Euler–Rayleigh sums for a confined well on the line

(a) A particle on the line is kept in |x| < 1, with ψ = 0 at |x| = 1. It has H = p² − λv, with ħ = 1 and v = 1 − x². Enclose the coupling λ₁ above which it has a negative level. Also bound the next such coupling λ₂ with the same symmetry.
(b) Enclose the coupling λ₁ above which it has a negative level among odd states. The rest is as in (a).

Bounds are rounded outwards (lower ones down, upper ones up). Gaps and percentages come from the rounded numbers as printed.

(a) The lowest state f is even, so work on 0 < x < 1. The wall sets f(1) = 0. The regular solution of −f″ = λvf is Σ(−λ)ᵏfₖ, with f₀ = 1, and each xⁿ in vfₖ puts xⁿ⁺²/((n + 1)(n + 2)) into fₖ₊₁. With cₖ = fₖ(1), Σ(−λ)ᵏcₖ is entire of order ½ and equals Π(1 − λ/λⱼ). Newton's identities give sₖ = Σλⱼ⁻ᵏ, and sₖ^(−1/k) < λ₁ < sₖ₋₁/sₖ.

Order 1:
  f₁ = x²/2 − x⁴/12
  c₁ = 1/2 − 1/12 = 5/12
  s₁ = c₁ = 5/12
so λ₁ ≥ 2.4.

Order 2:
  f₂ = x⁴/24 − 7x⁶/360 + x⁸/672
  c₂ = 1/24 − 7/360 + 1/672 = 239/10080
  s₂ = c₁s₁ − 2c₂ = 25/144 − 239/5040 = 53/420
so λ₁ ≥ 2.815 and λ₁ ≤ 3.302.

Order 3:
  f₃ = x⁶/720 − 11x⁸/10080 + 211x¹⁰/907200 − x¹²/88704
  c₃ = 1/720 − 11/10080 + 211/907200 − 1/88704 = 10357/19958400
  s₃ = c₁s₂ − c₂s₁ + 3c₃ = 53/1008 − 239/24192 + 10357/6652800 = 3067/69300
so λ₁ ≥ 2.82709 and λ₁ ≤ 2.85133.

So 2.82709 ≤ λ₁ ≤ 2.85133, a gap of 0.86% of λ₁ itself. Numerically (uncertified) λ₁ ≈ 2.827763. On the same scale the lower bounds 2.40000, 2.81500 and 2.82709 miss it by 15%, 0.45% and 0.024%, and the upper bounds 3.30200 and 2.85133 by 17% and 0.83%.

Removing the first term from s₂, which works best, gives λ₂ ≥ (53/420 − 1/2.85133²)^(−1/2) ≥ 17.7, against about 32.1 (uncertified).

(b) Writing ψ = xf(|x|) makes f a radial function in 3 dimensions, with ∇²f = f″ + 2f′/x and weight x². Below, x stands for |x|. The regular solution of −∇²f = λvf is Σ(−λ)ᵏfₖ, with f₀ = 1, and each xⁿ in vfₖ puts xⁿ⁺²/((n + 2)(n + 3)) into fₖ₊₁.

Order 1:
  f₁ = x²/6 − x⁴/20
  c₁ = 1/6 − 1/20 = 7/60
  s₁ = c₁ = 7/60
so λ₁ ≥ 8.57.

Order 2:
  f₂ = x⁴/120 − 13x⁶/2520 + x⁸/1440
  c₂ = 1/120 − 13/2520 + 1/1440 = 13/3360
  s₂ = c₁s₁ − 2c₂ = 49/3600 − 13/1680 = 37/6300
so λ₁ ≥ 13.04 and λ₁ ≤ 19.87.

Order 3:
  f₃ = x⁶/5040 − 17x⁸/90720 + 59x¹⁰/1108800 − x¹²/224640
  c₃ = 1/5040 − 17/90720 + 59/1108800 − 1/224640 = 15511/259459200
  s₃ = c₁s₂ − c₂s₁ + 3c₃ = 37/54000 − 13/28800 + 15511/86486400 = 1861/4504500
so λ₁ ≥ 13.426 and λ₁ ≤ 14.216.

So 13.426 ≤ λ₁ ≤ 14.216, a gap of 5.9% of λ₁ itself. Numerically (uncertified) λ₁ ≈ 13.4857. On the same scale the lower bounds 8.570, 13.040 and 13.426 miss it by 36%, 3.3% and 0.44%, and the upper bounds 19.870 and 14.216 by 47% and 5.4%.

Removing the first term from s₂, which works best, gives λ₂ ≥ (37/6300 − 1/14.216²)^(−1/2) ≥ 32.8, against about 58.8 (uncertified).